Contact forces on a line: energy bounds for AAABBB with masses 6 : 1

Particles on a continuous line, at zero total momentum, have H = Σpᵢ²/2mᵢ − Σgᵢⱼ δ(xᵢ − xⱼ), with ħ = 1, masses m_A = 6 and m_B = 1, and couplings g_AA = 2, g_AB = 3 and g_BB = 1. Like particles are bosons. Bound the bottom E of the spectrum of AAABBB, and test its stability.

Bounds given as decimals are rounded outwards (lower ones down, upper ones up), and decimal values of ε down. Percentages come from the printed numbers.

Pairs. If the kinetic energy is shared out as Σaᵢⱼpᵢⱼ², with pᵢⱼ conjugate to xᵢ − xⱼ, each attractive pair contributes at least −g²/4a. With μ the reduced mass, the naive a = 1/(10μ) drops the pairs' overall motion, and Hall and Post's a = (mᵢ + mⱼ)/(2μΣm) does not. Their optimized version also mixes spectators' momenta into each pᵢⱼ (particles are numbered alphabetically). Percentages are gaps to the best upper bound, relative to its size.
The attractive pairs AA, AB and BB get a = (1/30, 7/60, 1/5) and E ≥ 3 × (−30) + 9 × (−135/7) + 3 × (−5/4) = −7485/28 (132%), or a = (2/21, 7/36, 2/21) and E ≥ 3 × (−21/2) + 9 × (−81/7) + 3 × (−21/8) = −8037/56 (24%). With p₁₂ = (p₁ − p₂)/2, p₁₄ = (p₁ − p₄)/2 + (19/60)(p₂ + p₃) + (1/3)(p₅ + p₆) and p₄₅ = (p₄ − p₅)/2, the shares can be a = (0.083135, 0.20808, 0.088651), rounded down, and E ≥ −141.9 (23%).

Orderings. Cut space into the orderings of the particles, and split each contact's g into shares y and y′ for the two orderings that meet there. In one ordering, give the particles numbers u that step up by y from left to right. Completing the squares |∂ᵢΨ + 2mᵢuᵢΨ|², with Σmu shifted to 0, absorbs those shares and leaves the energy ε = −2[Σmu² − (Σmu)²/Σm], so E ≥ min ε. One choice is y = g/2. Another is Barta's, 2mᵢuᵢ = −∂ᵢ ln ψ for ψ = exp(−Σκᵢⱼ|xᵢ − xⱼ|) with κ = μg, and then ε is ψ's local energy. Mirror images are counted together.
Here κ = 6 (AA), 18/7 (AB) and 1/2 (BB).
ordering | ε for y = g/2 | 2mu from ψ | its ε
AAABBB | −499/7 | −138/7, −54/7, 30/7, 47/7, 54/7, 61/7 | −904/7
AABABB | −3457/21 | −138/7, −54/7, 11/7, 66/7, 54/7, 61/7 | −796/7
AABBAB | −3547/21 | −138/7, −54/7, 11/7, 18/7, 102/7, 61/7 | −4780/49
AABBBA | −1219/7 | −138/7, −54/7, 11/7, 18/7, 25/7, 138/7 | −3952/49
ABAABB | −3127/21 | −138/7, −25/7, −18/7, 66/7, 54/7, 61/7 | −5608/49
ABABAB | −1845/7 | −138/7, −25/7, −18/7, 18/7, 102/7, 61/7 | −688/7
ABABBA | −5662/21 | −138/7, −25/7, −18/7, 18/7, 25/7, 138/7 | −3988/49
ABBAAB | −3352/21 | −138/7, −25/7, −18/7, 18/7, 102/7, 61/7 | −688/7
BAAABB | −463/7 | −61/7, −102/7, −18/7, 66/7, 54/7, 61/7 | −6436/49
BAABAB | −3247/21 | −61/7, −102/7, −18/7, 18/7, 102/7, 61/7 | −5644/49
Halving is limited by ABABBA, where u = (0, 3/2, 3, 9/2, 5, 13/2) and E ≥ −2[355 − 68²/21] = −5662/21 (134%). Barta's choice is limited by BAAABB, and gives E ≥ −6436/49 (14%).

Best shares. Maximizing min ε, with y + y′ ≥ g at each contact, is a convex problem, whose solution is rounded here. The last column compares its multipliers with the orderings' probabilities in the best one-term trial state, each rounded so that they add up to 1.
ordering | y | ε | probability
AAABBB | 1, 1, 2.704, 0.5, 0.5 | −115.9 | 0.119 / 0.110
AABABB | 1, 1.438, 0.296, 2.626, 0.5 | −115.9 | 0.092 / 0.090
AABBAB | 1, 1.52, 0.5, 0.374, 2.579 | −115.9 | 0.053 / 0.060
AABBBA | 1, 1.589, 0.5, 0.5, 0.421 | −116.0 | 0.017 / 0.023
ABAABB | 0.191, 1.562, 1, 2.693, 0.5 | −115.9 | 0.107 / 0.104
ABABAB | 0.249, 1.48, 1.414, 0.307, 2.626 | −115.9 | 0.062 / 0.070
ABABBA | 0.303, 1.411, 1.5, 0.5, 0.374 | −115.9 | 0.021 / 0.027
ABBAAB | 0.322, 0.5, 1.586, 1, 2.697 | −115.9 | 0.060 / 0.070
BAAABB | 2.809, 1, 1, 2.76, 0.5 | −115.9 | 0.293 / 0.268
BAABAB | 2.751, 1, 1.5, 0.24, 2.678 | −115.9 | 0.176 / 0.178
So E ≥ −116.0, and with six decimals in y, E ≥ −115.89 (0.42%, 0.1 s).

Upper bounds. The state exp(−Σ c × gap between neighbours) is continuous if each rate c depends only on the two groups that the gap separates, and an ordering then has weight Π1/c, as does its mirror image.
Barta's ψ has c = 138/7 (A|AABBB), 61/7 (B|AAABB), 192/7 (AA|ABBB), 163/7 (AB|AABB), 115/7 (BB|AAAB), 162/7 (AAA|BBB) and 181/7 (AAB|ABB), and the weighted mean of its ε gives E ≤ −114.5. Rates (21, 8.2, 28, 24, 16, 22, 27) give −115.03, and a sum of six such terms gives −115.40 (6.9 s).

Result. The same method bounds the fragments, whose energies are the break-up thresholds. For the whole cluster, −115.89 ≤ E ≤ −115.40. The thresholds obey E(AAABB) ≥ −80.87, E(AABBB) ≥ −52.80, E(AAAB) + E(BB) ≥ −50.56 and E(AABB) + E(AB) ≥ −38.04, and the rest are no lower than the last, so AAABBB is stable by at least 34.